How densely can bosons fill a Landau level with some angular momenta forbidden?

Bosons with four flavours occupy one Landau level of the infinite plane, with magnetic length 1, and m is a pair's relative angular momentum. We bound the greatest filling ν, in particles per flux quantum, at which (a) no pair has m = 0 or 2; (b) no pair has m = 0, 2 or 3; (c) no pair has m = 0, 2, 3 or 4.

Ceilings on ν are rounded up, and ratios come from the printed numbers.

The guiding centres Rⱼ have a structure factor s = ⟨|Σⱼ exp(ik·Rⱼ)|²⟩/N ≥ 0, averaged over angles and without the mean density's peak. Write x = k² and [f] = ∫s f exp(−x/2) dx. A particle has on average aₘ = 2ν − 2(−1)ᵐ + [Lₘ] ≥ 0 partners of relative angular momentum m, with Laguerre's Lₘ(x). Swapping a pair's flavours gives (−1)ᵐ, so the SU(4) generators' structure factor, also nonnegative, has moments [Lₘ]′ = 15/2 + (3/4)aₘ for even m and −15/2 − (5/4)aₘ for odd m. A nonnegative function has a nonnegative moment, and adding amplitudes until only ν is left caps ν. Interval arithmetic proves each inequality for all x ≥ 0.

(a) a₀ = a₂ = 0. Halperin's state, with powers 4 (like) and 3 (unlike), reaches ν = 4/13.
W = 0.62L₀ + 0.38L₂ = 1 − 0.76x + 0.38x²/2 ≥ 0

x | 0.5 | 1 | 2.6 | 4 | 7 | 10 | 15
W | 0.67 | 0.43 | 0.31 | 1.00 | 4.99 | 12.40 | 32.35

So 0 ≤ [W] = 2 − 2ν, and ν ≤ 1.0000.

(b) a₀ = a₂ = a₃ = 0. Laughlin's Π(zᵢ − zⱼ)⁴, in one flavour, reaches ν = 1/4.
W = 0.48L₀ + 0.4L₂ + 0.15L₃ − 0.02L₅ = 1.01 − 1.15x + 0.65x²/2 + 0.05x³/6 − 0.1x⁴/24 + 0.02x⁵/120 ≥ 0

x | 0.5 | 1 | 1.8 | 2.8 | 4 | 7 | 9.9 | 14.8
W | 0.517 | 0.189 | 0.001 | 0.294 | 1.247 | 4.540 | 5.389 | 0.629

So 0 ≤ [W] + 0.02a₅ = 1.5 − 2.02ν, and ν ≤ 0.7426.

(c) a₀ = a₂ = a₃ = a₄ = 0. Halperin's state, with powers 6 (like) and 5 (unlike), reaches ν = 4/21.
W = 0.42L₀ + 0.27L₂ + 0.21L₃ + 0.11L₄ = 1.01 − 1.61x + 1.56x²/2 − 0.65x³/6 + 0.11x⁴/24 ≥ 0

x | 0.5 | 1 | 1.4 | 1.5 | 2 | 4 | 6.8 | 10.6
W | 0.387 | 0.076 | 0.005 | 0.008 | 0.117 | 1.290 | 1.866 | 0.422

So 0 ≤ [W] = 1.18 − 2.02ν, and ν ≤ 0.5842.

Optimized ceilings on ν follow, first from the pair constraints up to a given m, and last with one group of them left out.

Constraints | (a) | (b) | (c) | Time
m ≤ 2 | 1.0000 | – | – | <0.01 s
m ≤ 3 | 1.0000 | 1.0001 | – | <0.01 s
m ≤ 4 | – | – | 0.5734 | 0.03 s
m ≤ 5 | 1.0000 | 0.7384 | 0.5734 | 0.03 s
m ≤ 7 | 1.0000 | 0.7306 | 0.5675 | 0.05 s
m ≤ 11 | 0.9803 | 0.7257 | 0.5674 | 0.06 s
m ≤ 15 | 0.9751 | 0.7254 | 0.5672 | 0.1 s
m ≤ 19 | 0.9744 | 0.7248 | 0.5669 | 0.1 s
m ≤ 19 without aₘ ≥ 0 | 0.9974 | 0.8045 | 0.5734 | –
m ≤ 19 without the flavour channel | 1.0001 | 0.7248 | 0.5672 | –

So the greatest filling lies (a) between 4/13 and 0.9744, a ratio of 3.17; (b) between 1/4 and 0.7248, a ratio of 2.90; (c) between 4/21 and 0.5669, a ratio of 2.98. With pair constraints alone, the relaxations' optima begin with these uncertified amplitudes, where 0 means under 0.0005:

m | 0 | 1 | 2 | 3 | 4 | 5 | 6 | 7 | 8 | 9
(a) aₘ | 0 | 3.89 | 0 | 3.41 | 1.67 | 0.35 | 4.93 | 0 | 2.37 | 0
(b) aₘ | 0 | 2.84 | 0 | 0 | 4.56 | 0 | 0 | 2.72 | 5.03 | 0
(c) aₘ | 0 | 2.32 | 0 | 0 | 0 | 4.42 | 0 | 0 | 1.45 | 2.37